Masses 1, 2, 5 and 10 with charges 1, 3, 1 and 3 in a 2D trap, at coupling 0.2

In the 2D continuum (ħ = 1), with no exchange symmetry imposed,
H = p₁²/2 + p₂²/4 + p₃²/10 + p₄²/20 + r₁²/2 + 3r₂²/2 + r₃²/2 + 3r₄²/2 + 0.6/r₁₂ + 0.2/r₁₃ + 0.6/r₁₄ + 0.6/r₂₃ + 1.8/r₂₄ + 0.6/r₃₄.
Bound the lowest energy E.

Final and intermediate bounds are rounded outwards (lower ones down, upper ones up), with their coefficients rounded in the safe direction. Gaps come from the printed bounds.

1. No repulsion. Dropping the positive repulsion leaves independent oscillators, so E ≥ (1 + √6/2 + √5/5 + √30/10) ≥ 3.219.

2. Tangents. By convexity in r², g/r ≥ 3g/(2d) − gr²/(2d³):
d = 1.5: 0.6/r₁₂ ≥ 0.6 − 0.178r₁₂²/2
d = 1.5: 0.2/r₁₃ ≥ 0.2 − 0.060r₁₃²/2
d = 1.4: 0.6/r₁₄ ≥ 0.6428 − 0.219r₁₄²/2
d = 1.3: 0.6/r₂₃ ≥ 0.6923 − 0.274r₂₃²/2
d = 1.2: 1.8/r₂₄ ≥ 2.25 − 1.042r₂₄²/2
d = 1.2: 0.6/r₃₄ ≥ 0.75 − 0.348r₃₄²/2
The potential is then at least 5.1351 + Σ Kᵢⱼrᵢ·rⱼ/2, with K = [0.543, 0.178, 0.06, 0.219; 0.178, 1.506, 0.274, 1.042; 0.06, 0.274, 0.318, 0.348; 0.219, 1.042, 0.348, 1.391].

3. A sum of squares. For symmetric B and the mass matrix M, Σ ‖(∇ⱼ + (Br)ⱼ)ψ‖²/(2mⱼ) ≥ 0 says that the kinetic energy plus r·BM⁻¹Br/2 is at least Σ Bᵢᵢ/mᵢ. B = [0.72, 0.1, 0.04, 0.17; 0.1, 1.67, 0.22, 0.88; 0.04, 0.22, 1.14, 0.46; 0.17, 0.88, 0.46, 3.03] leaves
K − BM⁻¹B = [0.01639, 0.00578, 0.00326, −0.00259; 0.00578, 0.01443, −0.00434, 0.00332; 0.00326, −0.00434, 0.01112, 0.00014; −0.00259, 0.00332, 0.00014, 0.01449],
which is diagonally dominant, hence nonnegative. Dropping it, E ≥ 5.1351 + (0.72 + 1.67/2 + 1.14/5 + 3.03/10) ≥ 7.221.

4. A Gaussian trial state. In exp(−r·Cr/20), ⟨pᵢ²⟩ = Cᵢᵢ/10, and each Cartesian component has the covariance 5C⁻¹. A component of rᵢⱼ has the variance σ² = 5(C⁻¹ᵢᵢ + C⁻¹ⱼⱼ − 2C⁻¹ᵢⱼ), and ⟨1/rᵢⱼ⟩ = √(π/2)/σ. Take C = [6, 2, 1, 2; 2, 16, 3, 10; 1, 3, 10, 5; 2, 10, 5, 26], whose leading minors are 6, 92, 862, 16088, with C⁻¹ = [2826, −272, −160, −82; −272, 1364, −144, −476; −160, −144, 1808, −280; −82, −476, −280, 862]/16088.
Kinetic energy: 0.05(6 + 16/2 + 10/5 + 26/10) = 0.93
Trap: 5(2826 + 3·1364 + 1808 + 3·862)/16088 ≤ 3.5157
Repulsion: √(1608.8π)·(0.6/√4734 + 0.2/√4954 + 0.6/√3852 + 0.6/√3460 + 1.8/√3178 + 0.6/√3230) ≤ 5.2550
So E ≤ 0.93 + 3.5157 + 5.2550 ≤ 9.701.

Result: 7.221 ≤ E ≤ 9.701. The gap is 38.3% of the trial energy's rise above step 1, 6.482.

Second case. With no exchange symmetry imposed,
H = p₁²/2 + p₂²/4 + p₃²/10 + p₄²/20 + r₁²/2 + 3r₂²/2 + r₃²/2 + 3r₄²/2 + 1.5/r₁₂ + 0.5/r₁₃ + 1.5/r₁₄ + 1.5/r₂₃ + 4.5/r₂₄ + 1.5/r₃₄.

1. No repulsion. Dropping the positive repulsion leaves independent oscillators, so E ≥ (1 + √6/2 + √5/5 + √30/10) ≥ 3.21.

2. Tangents. By convexity in r², g/r ≥ 3g/(2d) − gr²/(2d³):
d = 1.8: 1.5/r₁₂ ≥ 1.25 − 0.258r₁₂²/2
d = 2: 0.5/r₁₃ ≥ 0.375 − 0.063r₁₃²/2
d = 1.7: 1.5/r₁₄ ≥ 1.323 − 0.306r₁₄²/2
d = 1.6: 1.5/r₂₃ ≥ 1.406 − 0.367r₂₃²/2
d = 1.6: 4.5/r₂₄ ≥ 4.218 − 1.099r₂₄²/2
d = 1.6: 1.5/r₃₄ ≥ 1.406 − 0.367r₃₄²/2
The potential is then at least 9.978 + Σ Kᵢⱼrᵢ·rⱼ/2, with K = [0.373, 0.258, 0.063, 0.306; 0.258, 1.276, 0.367, 1.099; 0.063, 0.367, 0.203, 0.367; 0.306, 1.099, 0.367, 1.228].

3. A sum of squares. B = [0.59, 0.17, 0.03, 0.26; 0.17, 1.49, 0.35, 1.04; 0.03, 0.35, 0.75, 0.45; 0.26, 1.04, 0.45, 2.39] leaves
K − BM⁻¹B = [0.00351, 0.00191, −0.00065, −0.00064; 0.00191, 0.00439, 0.00185, −0.00006; −0.00065, 0.00185, 0.0081, 0.00215; −0.00064, −0.00006, 0.00215, 0.00789],
which is diagonally dominant, hence nonnegative. Dropping it, E ≥ 9.978 + (0.59 + 1.49/2 + 0.75/5 + 2.39/10) ≥ 11.70.

4. A Gaussian trial state. Take C = [7, 2, 0, 2; 2, 14, 4, 12; 0, 4, 6, 4; 2, 12, 4, 21], whose leading minors are 7, 94, 452, 4804, with C⁻¹ = [724, −108, 88, −24; −108, 746, −252, −368; 88, −252, 1006, −56; −24, −368, −56, 452]/4804.
Kinetic energy: 0.05(7 + 14/2 + 6/5 + 21/10) = 0.865
Trap: 5(724 + 3·746 + 1006 + 3·452)/4804 ≤ 5.542
Repulsion: √(480.4π)·(1.5/√1686 + 0.5/√1554 + 1.5/√1224 + 1.5/√2256 + 4.5/√1934 + 1.5/√1570) ≤ 10.251
So E ≤ 0.865 + 5.542 + 10.251 ≤ 16.66.

Result: 11.70 ≤ E ≤ 16.66. The gap is 36.9% of the trial energy's rise above step 1, 13.45.

Third case. With no exchange symmetry imposed,
H = p₁²/2 + p₂²/4 + p₃²/10 + p₄²/20 + r₁²/2 + 3r₂²/2 + r₃²/2 + 3r₄²/2 + 3/r₁₂ + 1/r₁₃ + 3/r₁₄ + 3/r₂₃ + 9/r₂₄ + 3/r₃₄.

1. No repulsion. As in the last case.

2. Tangents. By convexity in r², g/r ≥ 3g/(2d) − gr²/(2d³):
d = 2.14: 3/r₁₂ ≥ 2.102 − 0.307r₁₂²/2
d = 2.15: 1/r₁₃ ≥ 0.697 − 0.101r₁₃²/2
d = 2.2: 3/r₁₄ ≥ 2.045 − 0.282r₁₄²/2
d = 2.1: 3/r₂₃ ≥ 2.142 − 0.324r₂₃²/2
d = 2: 9/r₂₄ ≥ 6.75 − 1.125r₂₄²/2
d = 2.03: 3/r₃₄ ≥ 2.216 − 0.359r₃₄²/2
The potential is then at least 15.952 + Σ Kᵢⱼrᵢ·rⱼ/2, with K = [0.31, 0.307, 0.101, 0.282; 0.307, 1.244, 0.324, 1.125; 0.101, 0.324, 0.216, 0.359; 0.282, 1.125, 0.359, 1.234].

3. A sum of squares. B = [0.51, 0.23, 0.09, 0.2; 0.23, 1.44, 0.29, 1.11; 0.09, 0.29, 0.81, 0.47; 0.2, 1.11, 0.47, 2.28] leaves
K − BM⁻¹B = [0.01783, −0.00332, −0.00223, −0.00171; −0.00332, 0.01427, −0.00465, −0.00054; −0.00223, −0.00465, 0.01254, −0.00325; −0.00171, −0.00054, −0.00325, 0.01393],
which is diagonally dominant, hence nonnegative. Dropping it, E ≥ 15.952 + (0.51 + 1.44/2 + 0.81/5 + 2.28/10) ≥ 17.57.

4. A Gaussian trial state. Take C = [6, 2, 1, 1; 2, 15, 2, 12; 1, 2, 10, 5; 1, 12, 5, 22], whose leading minors are 6, 86, 829, 9188, with C⁻¹ = [1637, −296, −167, 125; −296, 1148, 120, −640; −167, 120, 1061, −299; 125, −640, −299, 829]/9188.
Kinetic energy: 0.05(6 + 15/2 + 10/5 + 22/10) = 0.885
Trap: 5(1637 + 3·1148 + 1061 + 3·829)/9188 ≤ 4.696
Repulsion: √(918.8π)·(3/√3377 + 1/√3032 + 3/√2216 + 3/√1969 + 9/√3257 + 3/√2488) ≤ 22.510
So E ≤ 0.885 + 4.696 + 22.510 ≤ 28.10.

Result: 17.57 ≤ E ≤ 28.10. The gap is 42.3% of the trial energy's rise above step 1, 24.89.